13 + 3 unequal charges on the sphere S² with the inverse-cube repulsion 1/r³

16 classical particles lie on the unit sphere in ℝ³: 13 of kind A with charge q = 1 and 3 of kind B with charge q = 3. A pair at chord distance r has the energy qq′ times 1/r³. Enclose the lowest total energy E₀.

Bounds are rounded outwards (lower ones down, upper ones up). Unless stated otherwise, gaps come from the printed bounds, and shares of the gap are rounded so that they add up.

With t = x·y = 1 − r²/2, two unit charges have f(t) = 1/(2 − 2t)^(3/2). The zonal polynomials of S² are P₁ = t, P₂ = (3t² − 1)/2, P₃ = (5t³ − 3t)/2, P₄ = (35t⁴ − 30t² + 3)/8, … By the addition theorem, Σ_ij z_i z_j P_k(t_ij) ≥ 0 for any weights z.

First take z = q. Then any h = Σ c_k P_k ≤ f with c₁, c₂, … ≥ 0 gives E₀ ≥ [484c₀ − 40h(1)]/2, as Σq = 22 and Σq² = 40. That is the Delsarte–Yudin problem for M = 121/10 ≈ 12.1 equal particles. If their low multipoles vanished, a particle's partners would have Σ t^j = M⟨t^j⟩ − 1, with the uniform average ⟨t^j⟩, that is −1, 3.0333, −1, 1.42, −1, 0.7286, … The best h of degree m touches f at the nodes t of their Gauss or Radau rule, with weights w, and proves 20 Σ w f. The table uses the unrounded t and w.
m | t (w) | f(t) | lower bound
1 | −0.090 (11.1) | 0.3106 | 68.9
2 | −1 (2.69), 0.201 (8.41) | 0.1250, 0.4953 | 90.0
3 | −0.639 (5.19), 0.393 (5.91) | 0.1684, 0.7468 | 105.7
4 | −1 (1.02), −0.444 (5.06), 0.451 (5.02) | 0.1250, 0.2038, 0.8680 | 110.3
5 | −0.984 (1.1), −0.435 (5), 0.452 (5) | 0.1265, 0.2056, 0.8710 | 110.4

A single h touches f at the same t for all pairs, whatever their charges. Instead give pairs of the kinds a and b their own h_ab = c_ab + Σ G_k[a, b] P_k ≤ f. If the matrices G_k are positive semidefinite, each multipole term T_k = ½ Σ_ij q_i q_j G_k[a_i, a_j] P_k(t_ij) is nonnegative, and E is a constant plus Σ_pairs qq′(f − h_ab) + Σ T_k. A certificate of degree 4, checked in interval arithmetic, is
h_AA = 0.8699 + 1.655 P₁ + 1.515 P₂ + 1.007 P₃ + 0.401 P₄
h_AB = 0.7493 + 1.226 P₁ + 0.949 P₂ + 0.492 P₃ + 0.144 P₄
h_BB = 0.6296 + 0.909 P₁ + 0.595 P₂ + 0.243 P₃ + 0.052 P₄
The G_k pass an exact positivity test, with determinants 0.0013, 0.00082, 0.0026, 0.00012. The constant is qq′c_ab for each pair, less ½q² Σ_k G_k[a, a] for each particle:
E₀ ≥ 78 × 0.8699 + 117 × 0.7493 + 27 × 0.6296 − 6.5 × 4.578 − 13.5 × 1.799 = 118.476.

Semidefinite programs give the best certificates. The middle columns are the dual optimum's nearest shell with at least 0.05 partners, as t (partners), and are uncertified.
degree | A around A | A around B | B around B | lower bound | seconds
1 | −0.018 (12) | −0.109 (13) | −0.208 (2) | 69.4 | 0.08
2 | 0.3 (8.46) | 0.174 (11.07) | 0.026 (0.98) | 91.7 | 0.1
4 | 0.604 (4.68) | 0.419 (6.51) | 0.152 (0.84) | 118.57 | 0.2
5 | 0.647 (3.78) | 0.44 (6.62) | 0.13 (0.51) | 122.13 | 0.2
6 | 0.642 (3.6) | 0.475 (6.34) | −0.466 (1.87) | 122.939 | 0.3
10 | 0.642 (3.6) | 0.48 (6.21) | −0.409 (1.63) | 123.077 | 0.4
18 | 0.642 (3.59) | 0.48 (6.2) | −0.416 (1.65) | 123.091 | 0.8

The best of 800 numerical descents (point group C3v) has its nearest pairs in these ranges (up to four in a row).
pairs | t (partners) | energy of all such pairs
A around A | 0.69 to 0.59 (3.69), 0.06 (0.92), −0.07 to −0.18 (3.23), −0.26 (0.46) | 51.578
A around B | 0.51 to 0.48 (6), −0.17 to −0.23 (3), −0.29 (1), −0.84 (2) | 66.019
B around B | −0.37 (2) | 5.926
So 123.091 ≤ E₀ ≤ 123.523. Relative to the upper bound, the gap is 11% with a single h of degree 5, and with matrices 44% at degree 1, 26% at 2, 4.0% at 4, 1.1% at 5, 0.47% at 6, 0.36% at 10 and 0.35% at 18.

From unrounded values, the last gap comes from f − h on AA pairs (46%), T₇ (17%), f − h on AB pairs (10%), T₂ (6%) and other terms, each no larger (21% in all). In the degree-18 certificate, the top eigenvectors of G₁, G₂, …, times the charges, weight a B 2.06, 1.72, 1.32, 0.82, 0.22, −0.77 times as much as an A, against the charge ratio 3.